Sharing the kinetic energy among the terms of the potential 2r + r⁴ in two dimensions

In the continuum in two dimensions, H = −∇² + V(r) (ħ = 1, mass ½), with V(r) = 2r + r⁴. Bound the lowest level E for |m| = 1, |m| = 2 and |m| = 4 by splitting H into two one-term problems. Errors, in brackets, are relative to the kinetic energy.

Bounds are rounded outwards (lower ones down, upper ones up), and the scaled levels ε are rounded down. Errors come from the printed numbers.

Give each term a share x of T = −∇². The lowest level of a sum is at least the sum of the lowest levels, which by scaling are 2^(2/3) x^(1/3) ε for 2r and x^(2/3) ε for r⁴. Each ε is the level for coefficients of unit size. It depends on λ, where the centrifugal term is (λ² − ¼)/r². Validated node counts bound ε from below. The best shares make ⟨T⟩ equal in the pieces' own ground states. Next, λ²/r² can have its own shares y, so that a piece's kinetic part is proportional to x(−d²/dr² − 1/(4r²)) + yλ²/r², and its own λ is λ√(y/x). The best y make the pieces agree on ⟨1/r²⟩ too. Moments are uncertified, as is a piece's slack, which is its energy in the true state minus its lowest level. Errors are measured from the middle of the true level's interval.

For |m| = 1, λ = 1, and the true level has 7.35247 < E < 7.35248, ⟨T⟩ ≈ 3.95 and ⟨1/r²⟩ ≈ 1.88. With ε = 2.87209 and 5.39422, equal shares give 3.619 + 3.398, or E ≥ 7.01 (8.7%), and ⟨T⟩ ≈ 2.41 and 4.53. Shares 0.24 and 0.76 give 2.8333 + 4.4923, or E ≥ 7.325 (0.70%), with ⟨T⟩ ≈ 3.94 and 3.94, and ⟨1/r²⟩ ≈ 2.09 and 1.82. With both kinds of share:
term | x | y | own λ | ε | level | ⟨1/r²⟩ | share of slack
2r | 0.19 | 0.295 | 1.2460 | 3.11752 | 2.8450 | 1.88 | 82%
r⁴ | 0.81 | 0.705 | 0.93294 | 5.17303 | 4.4951 | 1.89 | 18%
This sums to E ≥ 7.340 (0.32%), so y removes 55% of the error. The radial function r exp(−½(r/b)²) has ⟨H⟩ ≈ 2/b² + 2.65868b + 6b⁴. At b = 0.709 that is 3.9787 + 1.8850 + 1.5161, so E ≤ 7.380 (0.70%). The radial function r exp(−½(r/b)^2.3) has ⟨H⟩ ≈ 2.56709/b² + 2.370586b + 3.53996b⁴. At b = 0.806 that is 3.95158 + 1.91069 + 1.49396, so E ≤ 7.3563 (0.097%).

For |m| = 2, λ = 2, and the true level has 11.26910 < E < 11.26911, ⟨T⟩ ≈ 6.36 and ⟨1/r²⟩ ≈ 1.02. With ε = 3.8175 and 8.92808, equal shares give 4.810 + 5.624, or E ≥ 10.43 (13%), and ⟨T⟩ ≈ 3.21 and 7.50. Shares 0.179 and 0.821 give 3.4152 + 7.8280, or E ≥ 11.243 (0.41%), with ⟨T⟩ ≈ 6.36 and 6.36, and ⟨1/r²⟩ ≈ 1.11 and 0.998. With both kinds of share:
term | x | y | own λ | ε | level | ⟨1/r²⟩
2r | 0.13 | 0.21 | 2.5420 | 4.28332 | 3.44441 | 1.02
r⁴ | 0.87 | 0.79 | 1.9058 | 8.57784 | 7.81731 | 1.02
This sums to E ≥ 11.2617 (0.12%), so y removes 72% of the error. The radial function r² exp(−½(r/b)^2.3) has ⟨H⟩ ≈ 4.013018/b² + 2.89454b + 6.56231b⁴. At b = 0.794 that is 6.36546 + 2.29826 + 2.60819, so E ≤ 11.2720 (0.046%).

For |m| = 4, λ = 4, and the true level has 19.95597 < E < 19.95598, ⟨T⟩ ≈ 11.9 and ⟨1/r²⟩ ≈ 0.575. With ε = 5.42902 and 17.0776, equal shares give 6.840 + 10.758, or E ≥ 17.5 (21%), and ⟨T⟩ ≈ 4.56 and 14.3. Shares 0.119 and 0.881 give 4.2389 + 15.6944, or E ≥ 19.933 (0.19%), with ⟨T⟩ ≈ 11.9 and 11.9, and ⟨1/r²⟩ ≈ 0.609 and 0.571. With both kinds of share:
term | x | y | own λ | ε | level | ⟨1/r²⟩
2r | 0.075 | 0.133 | 5.3267 | 6.37469 | 4.26743 | 0.575
r⁴ | 0.925 | 0.867 | 3.8726 | 16.5218 | 15.68502 | 0.576
This sums to E ≥ 19.9524 (0.030%), so y removes 84% of the error. The radial function r⁴ exp(−½(r/b)^2.4) has ⟨H⟩ ≈ 7.781485/b² + 3.52009b + 12.19089b⁴. At b = 0.809 that is 11.88955 + 2.84775 + 5.22191, so E ≤ 19.9593 (0.028%).